Free energy of the Ising antiferromagnet in a field on the Lieb lattice with two types of bond

The infinite Lieb lattice has sites A, B and C in each cell (x,y). With a bare letter meaning cell 0, the bonds of type 1 are the translates of A–B and A–C; those of type 2 are the translates of A–B(−1,0) and A–C(0,−1). Each site has a spin + or −, and δᵢⱼ is 1 for equal spins and 0 otherwise, while uᵢ is 1 for + and 0 for −. The Boltzmann weight has a factor (7/8)^δᵢⱼ for each bond of type 1, (1/5)^δᵢⱼ for each bond of type 2 and 2^uᵢ for each site. Up to a shift of the energy's zero, that is H = −ΣJσᵢσⱼ − hΣσᵢ with βJ₁ = −0.067, βJ₂ = −0.805 and βh = 0.347. Z sums these weights on a box of N sites with free boundaries. Bound p = lim (ln Z)/N, which is −βf per site.

Bounds are rounded outwards (lower ones down, upper ones up). Gaps and percentages come from the printed numbers.

Give the states +, − independent probabilities (1/8, 7/8) on A; (7/8, 1/8) on B and C. By Gibbs–Bogoliubov, p is at least any state's entropy plus its mean log weight, here 0.3768 + (7/48) ln(7/8) + (7/48) ln(1/5) + (5/8) ln 2, so p ≥ 0.5558.

Order the sites by y, then x, then letter, and write the weight as a product of one factor W per site, which depends on that site and on a few earlier ones, its shield. Summing over the last site turns its W into a number R(shield), and so on backwards, so each site multiplies Z by between min R and max R. Moving a positive factor from some sites in one W to their translates in another leaves p unchanged, and can make R more even. Each site is numbered 0, and its shield 1, 2, … is the first k of its list, but always includes those before the semicolon, with which it interacts.
A: B(−1,0), C(0,−1); C(1,−1), C(−1,0), C(2,−1), C(−2,0), C(3,−1), C(−3,0), C(4,−1), C(−4,0)
B: A; C(1,−1), C(2,−1), C(3,−1), C(−1,0), C(4,−1), C(−2,0), C(5,−1), C(−3,0), C(6,−1)
C: A; C(−1,0), B, C(1,−1), C(−2,0), C(2,−1), C(−3,0), C(3,−1), C(−4,0), C(4,−1)

With nothing moved, only the sites that interact with site 0 matter.
A: W = (1/5)^(δ₀₁ + δ₀₂) · 2^u₀, so R(++) = 2/25 + 1 = 27/25, R(+−) = R(−+) = 2/5 + 1/5 = 3/5, R(−−) = 2 + 1/25 = 51/25.
B: W = (7/8)^δ₀₁ · 2^u₀, so R(+) = 7/4 + 1 = 11/4, R(−) = 2 + 7/8 = 23/8.
C: W = (7/8)^δ₀₁ · 2^u₀, so R(+) = 7/4 + 1 = 11/4, R(−) = 2 + 7/8 = 23/8.
Hence 3/5 × 11/4 × 11/4 ≤ e^(3p) ≤ 51/25 × 23/8 × 23/8, and 0.504 ≤ p ≤ 0.942.

At k = 1, move factors from 1 of A to 0 of B and 2 of A to 0 of C.
A: W = (1/5)^(δ₀₁ + δ₀₂) · 2^u₀ · (3/2)^(u₁ + u₂), so R(++) = 9/50 + 9/4 = 243/100, R(+−) = R(−+) = 3/5 + 3/10 = 9/10, R(−−) = 2 + 1/25 = 51/25.
B: W = (7/8)^δ₀₁ · 2^u₀ · (2/3)^u₀, so R(+) = 7/6 + 1 = 13/6, R(−) = 4/3 + 7/8 = 53/24.
C: W = (7/8)^δ₀₁ · 2^u₀ · (2/3)^u₀, so R(+) = 7/6 + 1 = 13/6, R(−) = 4/3 + 7/8 = 53/24.
Hence 9/10 × 13/6 × 13/6 ≤ e^(3p) ≤ 243/100 × 53/24 × 53/24, and 0.480 ≤ p ≤ 0.825.

At k = 2, move factors from 1,2 of A to 0,2 of B; 1 of A to 0 of B; 2 of A to 0 of C; 1 of B to 0 of A; 2 of B to 0 of C and 1 of C to 0 of A.
A: W = (1/5)^(δ₀₁ + δ₀₂) · 2^u₀ · (45/112)^δ₁₂ · (71/53)^(u₁ + u₂) · (45/46)^u₀ · (53/55)^u₀, so R(++) = 0.0544 + 0.7210 = 0.7754, R(+−) = R(−+) = 0.50514 + 0.26792 ≈ 0.7731, R(−−) = 0.7575 + 0.0161 = 0.7736.
B: W = (7/8)^δ₀₁ · 2^u₀ · (112/45)^δ₀₂ · (53/71)^u₀ · (46/45)^u₁ · (27/32)^u₂, so R(++) = 2.804 + 0.863 = 3.667, R(+−) = 1.3354 + 2.5442 ≈ 3.880, R(−+) = 3.135 + 0.738 = 3.873, R(−−) = 1.493 + 2.178 = 3.671.
C: W = (7/8)^δ₀₁ · 2^u₀ · (53/71)^u₀ · (32/27)^u₀ · (55/53)^u₁, so R(++) = R(+−) = 1.6067 + 1.0377 ≈ 2.644, R(−+) = R(−−) = 1.769 + 0.875 = 2.644.
Hence, rounding outwards, 0.7730 × 3.666 × 2.644 ≤ e^(3p) ≤ 0.7755 × 3.880 × 2.645, and 0.671 ≤ p ≤ 0.692.

Next, arbitrary moved factors are optimized for each side separately, the lower one by a local search. The upper bound is then the Markov entropy decomposition, which replaces the entropy per site by that of a site given its shield. Gaps are relative to Δ = p − 0.4587, the gain over uniformly random states, which is 0.223 at the midpoint of the best bounds.
k | shield states | p ≥ | p ≤ | gap/Δ | time
1 | 8 | 0.617 | 0.795 | 80% | 0.1 s
2 | 12 | 0.676 | 0.690 | 6.3% | 0.1 s
3 | 24 | 0.68146 | 0.68231 | 0.38% | 0.1 s
4 | 48 | 0.68168 | 0.68202 | 0.15% | 0.2 s
6 | 192 | 0.6818196 | 0.6818281 | 0.0038% | 0.3 s
8 | 768 | 0.68182308 | 0.68182331 | 0.00010% | 0.8 s
10 | 3,072 | 0.681823172 | 0.681823180 | 3.6×10⁻⁶% | 18 s

The Bethe approximation, 0.68182226, lies 0.00041% of Δ below the best lower bound. At k = 6, the upper bound is 0.942 with nothing moved, 0.7945 with one-site factors, 0.682647 with pairs, 0.6818296 with triples and 0.6818281 with four-site factors, as with all factors.

The local distribution that attains the k = 10 upper bound has, uncertified, ⟨δᵢⱼ⟩ = 0.447 on type 1, ⟨δᵢⱼ⟩ = 0.174 on type 2 and ⟨uᵢ⟩ = 0.573, against 0.219, 0.219 and 0.625 in the product state. With the weight 2^(uᵢ) changed to w^(uᵢ), w = 1000/501 gives p ≤ 0.680678797 and w = 501/250 gives p ≤ 0.682967955. As p is convex in ln w, with slope ⟨uᵢ⟩, chords to p ≥ 0.681823172 prove 0.57275 ≤ ⟨uᵢ⟩ ≤ 0.57297, averaged over sites.